Free energy of the Blume–Capel model on a three-dimensional net with coordination 4 and 6

The infinite net has sites A, B, C and D in each cell (x,y,z). The bonds are A–B, A–B(0,−1,0), A–C, A–C(0,0,−1), A–D(0,0,−1), A–D(0,−1,−1), B–B(1,0,0), B–C, B–D, C–D(0,−1,0), D–D(1,0,0) and their translates, where a bare letter means cell 0. Each site has a spin σ = +1, 0 or −1. The Boltzmann weight has a factor (1/2)^(σᵢσⱼ) for each bond and (1/10)^(σᵢ²) for each site. Z sums these weights on a box of N sites with free boundaries. Bound p = lim (ln Z)/N, which is −βf per site.

Bounds are rounded outwards (lower ones down, upper ones up), and the gaps between them come from the printed numbers.

Give the states +, 0, − independent probabilities (1/12, 5/6, 1/12) on every site. By Gibbs–Bogoliubov, p is at least any state's entropy plus its mean log weight, here 0.5661 + (1/6) ln(1/10), so p ≥ 0.1823.

Order the sites by z, then y, then x, then letter, and write the weight as a product of one factor W per site, which depends on that site and on a few earlier ones, its shield. Summing over the last site turns its W into a number R(shield), and so on backwards, so each site multiplies Z by between min R and max R. Moving a positive factor from some sites in one W to their translates in another leaves p unchanged, and can make R more even. Each site is numbered 0, and its shield 1, 2, … is the first k of its list, but always includes those before the semicolon, with which it interacts.
A: B(0,−1,0), D(0,0,−1), C(0,0,−1), D(0,−1,−1); D(0,−1,0), B(−1,0,0), D(−1,0,0), D(0,1,−1)
B: A, B(−1,0,0); D(0,−1,0), D(−1,0,0), D(0,1,−1), C(0,1,−1), D(0,0,−1), D(1,0,−1)
C: B, A, D(0,−1,0); D(−1,0,0), D(0,−2,0), C(0,−1,0), D(1,−1,0), D(−1,−1,0)
D: B, D(−1,0,0); D(0,−1,0), C, D(1,−1,0), D(0,1,−1), C(0,1,−1), D(0,0,−1)
Shield states are listed up to reversing all spins.

With nothing moved, only the sites that interact with site 0 matter.
A: W = (1/2)^(σ₀σ₁ + σ₀σ₂ + σ₀σ₃ + σ₀σ₄) · (1/10)^(σ₀²). The 41 sums run from R(++−−) = 2×1/10 + 1 = 6/5 to R(++++) = 1/160 + 1 + 8/5 = 417/160.
B: W = (1/2)^(σ₀σ₁ + σ₀σ₂) · (1/10)^(σ₀²), so R(++) = 1/40 + 1 + 2/5 = 57/40, R(+0) = R(0+) = 1/20 + 1 + 1/5 = 5/4, R(+−) = R(00) = 2×1/10 + 1 = 6/5.
C: W = (1/2)^(σ₀σ₁ + σ₀σ₂ + σ₀σ₃) · (1/10)^(σ₀²), so R(+++) = 1/80 + 1 + 4/5 = 29/16, R(++0) = R(+0+) = R(0++) = 1/40 + 1 + 2/5 = 57/40, R(+0−) = R(+−0) = R(0+−) = R(000) = 2×1/10 + 1 = 6/5, and otherwise R = 5/4.
D: W = (1/2)^(σ₀σ₁ + σ₀σ₂) · (1/10)^(σ₀²), so R(++) = 1/40 + 1 + 2/5 = 57/40, R(+0) = R(0+) = 1/20 + 1 + 1/5 = 5/4, R(+−) = R(00) = 2×1/10 + 1 = 6/5.
Hence 6/5 × 6/5 × 6/5 × 6/5 ≤ e^(4p) ≤ 417/160 × 57/40 × 29/16 × 57/40, and 0.182 ≤ p ≤ 0.566.

At k = 2, move factors from 3,4 of A to 0,3 of C and 1,2 of C to 0,1 of B.
A: W = (1/2)^(σ₀σ₁ + σ₀σ₂ + σ₀σ₃ + σ₀σ₄) · (1/10)^(σ₀²) · (3/4)^(σ₃σ₄). The 41 sums run from R(++−−) = 2×3/40 + 3/4 = 9/10 to R(++++) = 3/640 + 3/4 + 6/5 = 1251/640.
B: W = (1/2)^(σ₀σ₁ + σ₀σ₂) · (1/10)^(σ₀²) · (6/5)^(σ₀σ₁), so R(++) = 3/100 + 1 + 1/3 = 409/300, R(+0) = 3/50 + 1 + 1/6 = 92/75, R(+−) = 3/25 + 1 + 1/12 = 361/300, R(0+) = 1/20 + 1 + 1/5 = 5/4, R(00) = 2×1/10 + 1 = 6/5.
C: W = (1/2)^(σ₀σ₁ + σ₀σ₂ + σ₀σ₃) · (1/10)^(σ₀²) · (4/3)^(σ₀σ₃) · (5/6)^(σ₁σ₂), so R(+++) = 97/72, R(++0) = 19/16, R(++−) = 1/32 + 5/6 + 2/9 = 313/288, R(+0+) = R(0++) = 4/3, R(+00) = R(0+0) = 5/4, R(+0−) = R(0+−) = 29/24, R(+−+) = R(+−−) = 2/25 + 6/5 + 9/50 = 73/50, R(+−0) = 36/25, R(00+) = 73/60, R(000) = 6/5.
D: W = (1/2)^(σ₀σ₁ + σ₀σ₂) · (1/10)^(σ₀²), so R(++) = 1/40 + 1 + 2/5 = 57/40, R(+0) = R(0+) = 1/20 + 1 + 1/5 = 5/4, R(+−) = R(00) = 2×1/10 + 1 = 6/5.
Hence 9/10 × 6/5 × 313/288 × 6/5 ≤ e^(4p) ≤ 1251/640 × 409/300 × 73/50 × 57/40, and 0.085 ≤ p ≤ 0.429.

Next, arbitrary moved factors are optimized for each side separately, the lower one by a local search. The upper bound is then the Markov entropy decomposition, which replaces the entropy per site by that of a site given its shield. Gaps are relative to Δ = p + 0.4364, the gain over uniformly random states, which is 0.640 at the midpoint of the best bounds.
k | shield states | p ≥ | p ≤ | gap/Δ | time
2 | 65 | 0.183 | 0.241 | 9.1% | 0.3 s
3 | 83 | 0.184 | 0.235 | 8.0% | 0.4 s
4 | 164 | 0.191 | 0.220 | 4.5% | 0.5 s
5 | 488 | 0.194 | 0.217 | 3.6% | 0.8 s
6 | 1,460 | 0.196 | 0.213 | 2.7% | 2 s
7 | 4,376 | 0.2009 | 0.2075 | 1.0% | 5 s
8 | 13,124 | 0.2009 | 0.2069 | 0.94% | 20 s

The Bethe approximation, 0.2051, is not excluded by the bounds. At k = 5, the upper bound is 0.566 with nothing moved, 0.286 with one-site factors, 0.218 with pairs and 0.217 with triples, as with all factors.

The local distribution that attains the k = 8 upper bound has, uncertified, ⟨σᵢσⱼ⟩ = −0.035 and ⟨σᵢ²⟩ = 0.213, against 0 and 0.167 in the product state. With the weight (1/10)^(σᵢ²) changed to w^(σᵢ²), the bounds on p are these.
w | product state ≥ | k = 5 ≥ | k = 5 ≤
1/20 | 0.095 | 0.0990 | 0.1048
1/15 | 0.124 | 0.131 | 0.142
1/10 | 0.182 | 0.194 | 0.217
1/8 | 0.223 | 0.241 | 0.275
1/6 | 0.287 | 0.315 | 0.370
1/4 | 0.435 | 0.453 | 0.555